Rydberg blockade on a 12-site fragment of the simple cubic lattice, at detuning Δ = 2

Among 12 atoms, the blockaded pairs are 1–2, 1–6, 2–3, 2–7, 3–9, 4–5, 4–6, 5–7, 5–10, 6–7, 6–8, 6–11, 7–9, 7–12, 8–9, 10–12, 11–12. No such pair may be doubly excited. In units of half the Rabi frequency, H = −Σ σˣᵢ − Δk on the allowed configurations, where k counts excited atoms and Δ = 2. Bound the lowest energy E₀.

Bounds, including those on Hψ/ψ, ⟨k⟩ and the cliques' levels, are rounded outwards (lower ones down, upper ones up). Widths come from the printed bounds.

Keeping the blockade only inside the cliques {1,2}, {3,9}, {4,5}, {6,7}, {8}, {10,12}, {11} enlarges the space, which can only lower the energy. Each clique is then a superatom whose drive grows as √size, with lowest level −(2 + √(4 + 4×2))/2 > −2.733 and −(2 + √(4 + 4×1))/2 > −2.415, so E₀ ≥ −5×2.733 − 2×2.415 = −18.495.

Off-diagonal elements are ≤ 0, so E₀ ≥ min Hψ/ψ for any ψ > 0 (Barta). The N(k) configurations with k excitations leave at most F(k) atoms free to be excited. Take ψ = 1.54ᵏ. Then Hψ/ψ (last column) is lowest for an excited set that leaves the most free:
k | N | such a set | its free atoms | F | −k/1.54 − 2k − 1.54F ≥
0 | 1 | {} | {1…12} | 12 | −18.48
1 | 12 | {1} | {3,4,5,7…12} | 9 | −16.51
2 | 49 | {1,3} | {4,5,7,8,10,11,12} | 7 | −16.08
3 | 88 | {1,3,8} | {4,5,7,10,11,12} | 6 | −17.19
4 | 72 | {1,3,4,8} | {7,10,11,12} | 4 | −16.76
5 | 28 | {1,3,4,7,8} | {10,11} | 2 | −16.33
6 | 7 | {1,3,4,7,8,10} | {11} | 1 | −17.44
7 | 1 | {1,3,4,7,8,10,11} | {} | 0 | −18.55
So this ψ gives E₀ ≥ −18.55. From above, ψ = 3.1ᵏ weights the rows by N×9.61ᵏ, mostly k = 4 (3.8%), k = 5 (14.3%), k = 6 (34.3%) and k = 7 (47.1%). The unrounded weights give ⟨k⟩ ≥ 6.235, so E₀ ≤ −(2 + 2/3.1)⟨k⟩ ≤ −16.49.

Now let ψ be any function of k. Barta gives E₀ ≥ −17.15 if every ratio r(k) = ψ(k+1)/ψ(k) has F(k)r(k) ≤ 17.15 − 2k − k/r(k−1). Rounding each down:
  r(0) = 17.15/12 → 1.429
  r(1) = (17.15 − 2 − 1/1.429)/9 → 1.605
  r(2) = (17.15 − 4 − 2/1.605)/7 → 1.7
  r(3) = (17.15 − 6 − 3/1.7)/6 → 1.564
  r(4) = (17.15 − 8 − 4/1.564)/4 → 1.648
  r(5) = (17.15 − 10 − 5/1.648)/2 → 2.058
  r(6) = (17.15 − 12 − 6/2.058)/1 → 2.234
and finally 17.15 − 14 − 7/2.234 ≈ 0.017 ≥ 0. This is a tridiagonal eigenproblem with squared off-diagonals (k+1)F(k) = 12, 18, 21, 24, 20, 12, 7. Rayleigh's upper bound replaces F(k) by its mean (k+1)N(k+1)/N(k), giving 12, 2²×49/12 ≈ 16.3, 3²×88/49 ≈ 16.2, 4²×72/88 ≈ 13.1, 5²×28/72 ≈ 9.72, 6²×7/28 ≈ 9.00, 7²×1/7 ≈ 7.00.

Or each excited atom brings its own factor:
atoms | neighbours | factor | true occupation ≈
1, 4, 8, 11 | 1: {2,6} | 2.02 | 0.85
3, 10 | 3: {2,9} | 2.02 | 0.85
2, 5, 9, 12 | 2: {1,3,7} | 0.67 | 0.0001
6 | 6: {1,4,7,8,11} | 0.67 | <0.0001
7 | 7: {2,5,6,9,12} | 2.02 | 0.85
Of the 258 configurations, none is worse than the first of these three:
  none excited, all free: −7×2.02 − 5×0.67 ≥ −17.490
  {1,3,4,7,8,10,11} excited, none free: −14 − 7/2.02 ≥ −17.466
  {2,5,6,9,12} excited, none free: −10 − 5/0.67 ≥ −17.463
So E₀ ≥ −17.490, against −18.55 with one factor.

Barta's and Rayleigh's bounds, each optimized separately, with parameters counted after symmetry and widths relative to the 2.90202 that driving provably gains below −14:
  ψ(k), from the two tridiagonal eigenvalues (7 parameters): [−17.1456, −16.5225], 21%
  a factor per excited atom (5 parameters): [−17.4696, −16.9019], 20%
  × a function of k (11 parameters): [−16.9612, −16.9019], 2.0%
  × a factor per free atom (16 parameters): [−16.9057, −16.9020], 0.13%
  × second-neighbour pair factors (22 parameters): [−16.90237, −16.90202], 0.012%
  eigenvector (all 258 configurations): [−16.90203, −16.90202]

Elsewhere ψ(k) gives [−2.61, −2.51] at Δ = −4, [−8.28, −6.89] at Δ = 0 and [−140.35, −140.34] at Δ = 20. For large Δ the ends approach −7Δ − 7/Δ and −7Δ − 7.00/Δ.